Gap of an XYZ ferromagnet at its factorizing field on the martini lattice

Spins ½ sit on the martini lattice, a honeycomb with every second site replaced by a triangle (each triangle site has 2 triangle bonds and 1 linking bond; each lone site has 3 linking bonds). H sums a term h over the bonds: P + 2Q on triangle bonds and 2P + 4Q on linking bonds, where P projects on 3|↑↑⟩ − 4|↓↓⟩ and Q on the singlet. Bound the least nonzero level Δ in the limit of large tori.

All bounds are rounded outwards (lower ones down, upper ones up). The percentage width comes from the printed bounds.

In Pauli matrices, h = 3/4 − (37/50)XX′ − (13/50)YY′ − (1/4)ZZ′ − (7/100)(Z + Z′) on triangle bonds and h = 3/2 − (37/25)XX′ − (13/25)YY′ − (1/2)ZZ′ − (7/50)(Z + Z′) on linking bonds. The two uniform products of |↑⟩ ± (√3/2)|↓⟩ have zero energy, and overlap by 1/7 per site.

Upper bounds. Call one ground state's spin 0 and the orthogonal spin 1. Then h on triangle bonds gives 01 the energy 37/25 and 11 the energy 1/25, with amplitude −13/25 for 01 ↔ 10 and −2√3/25 for 01 ↔ 11; h on linking bonds gives 01 the energy 74/25 and 11 the energy 2/25, with amplitude −26/25 for 01 ↔ 10 and −4√3/25 for 01 ↔ 11. Waves of a few flips become orthogonal to both ground states on large tori. One flip spread evenly over all sites costs 3/2 × 24/25 + 3/2 × 48/25 = 108/25. The normalized uniform waves of one flip on triangle sites, one flip on lone sites, two on triangle bonds and two on linking bonds have the matrix [[122/25,−26√3/25,−4√3/25,−4√3/25], [−26√3/25,222/25,0,−12/25], [−4√3/25,0,197/25,0], [−4√3/25,−12/25,0,224/25]], whose lowest level gives Δ ≤ 4.14. The best one-flip Bloch wave found gives Δ ≤ 4.19. Bloch waves of all configurations within 1, 2 moves of one flip (10, 29 per cell, 0.02 s) give 4.14, 4.13, and 98.1% of the best one's weight is on single flips. Allowing up to 5 moves gains nothing in the first 3 digits.

Lower bounds come from H² ≥ γH. In H², products of disjoint bonds are ≥ 0, and adjacent ones obey {h,h′} ≥ −c(h + h′), with c set by the worse parity sector of three spins:
linking then linking, on ↓↑↑, ↑↓↑, ↑↑↓, ↓↓↓: h + h′ = [[68,−50,0,−24], [−50,100,−50,0], [0,−50,68,−24], [−24,0,−24,64]]/25, {h,h′} = [[1800,−3400,3076,−1968], [−3400,5000,−3400,2400], [3076,−3400,1800,−1968], [−1968,2400,−1968,2048]]/625, c = 319/425
linking then triangle, on ↓↑↑, ↑↓↑, ↑↑↓, ↓↓↓: h + h′ = [[59,−50,0,−12], [−50,75,−25,0], [0,−25,43,−24], [−12,0,−24,48]]/25, {h,h′} = [[900,−1700,1538,−984], [−1700,2500,−1700,1200], [1538,−1700,900,−984], [−984,1200,−984,1024]]/625, c = 0.5367 ≤ 0.537
triangle then triangle, on ↓↑↑, ↑↓↑, ↑↑↓, ↓↓↓: h + h′ = [[34,−25,0,−12], [−25,50,−25,0], [0,−25,34,−12], [−12,0,−12,32]]/25, {h,h′} = [[450,−850,769,−492], [−850,1250,−850,600], [769,−850,450,−492], [−492,600,−492,512]]/625, c = 319/850
Also h ≤ h² ≤ 2h on triangle bonds and 2h ≤ h² ≤ 4h on linking bonds. So the weakest bonds, the triangle ones, are left with γ = 1 − 2 × 0.537 − 2 × 319/850 ≈ −0.82, which proves nothing.

Knabe's argument squares the star of bonds at each site, which counts each adjacent pair once and each h² twice. The star of 3 at triangle sites has gap ≥ 1.279 and the star of 3 at lone sites has gap ≥ 2.287 (a root of 625x³ − 10000x² + 44804x − 57648). Then the weakest bonds, the linking ones, are left with γ = 1.279 + 2.287 − 4 ≈ −0.43, which proves nothing.
The triangles of bonds have gap 43/25. Square each instead, correct the count of h², and pay c for the adjacent pairs left over. Then the weakest bonds, the linking ones, are left with γ = 2 − 2 × 0.537 − 2 × 319/425 ≈ −0.58, which proves nothing.

A semidefinite program instead splits H² − γH, sharing out its nearby products and each P and Q among clusters so that every cluster's operator is ≥ 0:
clusters added | shapes so far | unknown weights | Δ ≥ | seconds
three connected sites | 3 | 8 | 1.32 | 0.03
a site with its neighbours and all their mutual bonds | 5 | 21 | 2.05 | 0.04
all connected sets of 4 | 7 | 36 | 2.15 | 0.06
all connected sets of 5 | 12 | 95 | 2.30 | 0.1
Without the products of disjoint bonds, the last row would give 1.98.

So 2.30 ≤ Δ ≤ 4.13, a width of 44% of the upper bound.